Consistent marginals for the spin-½ XY two-sublattice chain with a field along z and a staggered field along x

Each cell n ∈ ℤ has spins aₙ and bₙ of length ½ (ħ = 1), and

H = Σₙ [aˣₙbˣₙ + bˣₙaˣₙ₊₁ + 0.25 (aʸₙbʸₙ + bʸₙaʸₙ₊₁) − 1.5 (aᶻₙ + bᶻₙ) + 0.1 aˣₙ − 0.1 bˣₙ].

Bound the ground-state energy per cell, e, by requiring a cluster's density matrix to look translation invariant.

Gaps and percentages come from the printed, rounded numbers, unless stated otherwise.

On the consecutive sites a₁, b₁, a₂, b₂ (written a₁…b₂), sharing each term equally among its copies gives

K = (1/2) (aˣ₁bˣ₁ + aˣ₂bˣ₂) + bˣ₁aˣ₂ + (1/8) (aʸ₁bʸ₁ + aʸ₂bʸ₂) + (1/4) bʸ₁aʸ₂ − (3/4) (aᶻ₁ + aᶻ₂ + bᶻ₁ + bᶻ₂) + (1/20) (aˣ₁ + aˣ₂) − (1/20) (bˣ₁ + bˣ₂),

whose translates add up to H. The lowest of the 16 levels of K is −1.5445. So e ≥ −1.5445 (bounds are verified and rounded outwards). Averaged over translations, the true state has the same reduced density matrix (marginal) on a₁b₁ and a₂b₂, and minimizing ⟨K⟩ under that condition raises the bound to −1.5330. To see what matters, each row below requires one more operator to have the same mean on all its copies in the cluster. Each was picked for its gain and simplicity, from up to 13 tried at that step.

operator | copies' means in the previous optimal density matrix | e ≥ | part of the full gain so far | lost if only this row is dropped (from unrounded values)
aᶻₙ | 0.491, 0.471 | −1.5410 | 30% | 56%
bᶻₙ | 0.474, 0.494 | −1.5369 | 66% | 56%
aˣₙ | −0.104, −0.066 | −1.5353 | 80% | 19%
bˣₙ | 0.064, 0.113 | −1.5330 | 100% | 19%

The multipliers of these conditions add terms that cancel between translates. Rounded, they give the certificate

K′ = 0.5 aˣ₁bˣ₁ + 0.5 aˣ₂bˣ₂ + bˣ₁aˣ₂ + 0.125 aʸ₁bʸ₁ + 0.125 aʸ₂bʸ₂ + 0.25 bʸ₁aʸ₂ − 0.06 aᶻ₁ − 1.44 aᶻ₂ − 1.44 bᶻ₁ − 0.06 bᶻ₂ − 0.02 aˣ₁ + 0.12 aˣ₂ − 0.12 bˣ₁ + 0.02 bˣ₂.

The lowest of the 16 levels of K′ is −1.53313. So e ≥ −1.5332. The last row's −1.5330 uses the multipliers before rounding, in a separate certificate.

Matrix-product states of bond dimension χ give e ≤ −1.531962 (χ = 2 to 32). The best product state found has −1.509726, so the correlation energy is about 0.022236. The table's three lower bounds impose no condition, equal means for the terms of H, and equal marginals. The gap from the third to −1.531962 is given relative to the correlation energy.

best cluster tried of each length | states | no condition | terms of H | marginals | gap | time
a₁b₁a₂ | 8 | −1.5399 | −1.5399 | −1.5399 | 36% | 0.02 s
a₁…b₂ | 16 | −1.5445 | −1.5330 | −1.5330 | 4.7% | 0.03 s
a₁…a₃ | 32 | −1.5370 | −1.53223 | −1.53223 | 1.2% | 0.03 s
a₁…b₃ | 64 | −1.5385 | −1.532031 | −1.532028 | 0.30% | 0.07 s
a₁…a₄ | 128 | −1.5357 | −1.531982 | −1.531980 | 0.081% | 0.3 s
a₁…b₄ | 256 | −1.53631 | −1.531969 | −1.531968 | 0.027% | 4 s

Hence −1.531968 ≤ e ≤ −1.531962. The lower bound comes from the marginals on a₁…b₄, by a separate certificate that is not printed.

uncertified mean | optimum on 4 spins | on 8 | trial state
aˣₙbˣₙ | −0.039 | −0.037 | −0.037
bˣₙaˣₙ₊₁ | −0.039 | −0.037 | −0.037
aʸₙbʸₙ | 0.031 | 0.030 | 0.030
bʸₙaʸₙ₊₁ | 0.031 | 0.030 | 0.030
aᶻₙ | 0.485 | 0.486 | 0.486
bᶻₙ | 0.485 | 0.486 | 0.486
aˣₙ | −0.076 | −0.077 | −0.077
bˣₙ | 0.076 | 0.077 | 0.077

The optimum has entropy under 0.01 bits on a₁…b₂ but 0.09 on a₁b₁, a drop that no translation-invariant state can have. On a₁…b₄ the drop is 0.077 bits.

With coefficient g on O = −aˣₙ + bˣₙ, equal marginals within a₁…a₄ and freshly optimized trial states with χ ≤ 16 give:

g | e ≥ | e ≤ | product state | gap | ⟨O⟩ at the optimum | in the trial state
−0.05 | −1.526200 | −1.526179 | −1.502482 | 0.089% | 0.078 | 0.078
−0.1 | −1.531980 | −1.531962 | −1.509726 | 0.081% | 0.153 | 0.153
−0.15 | −1.541429 | −1.541414 | −1.521241 | 0.074% | 0.224 | 0.224
−0.2 | −1.554298 | −1.554287 | −1.536441 | 0.062% | 0.290 | 0.290
−0.3 | −1.589110 | −1.589104 | −1.575808 | 0.045% | 0.402 | 0.402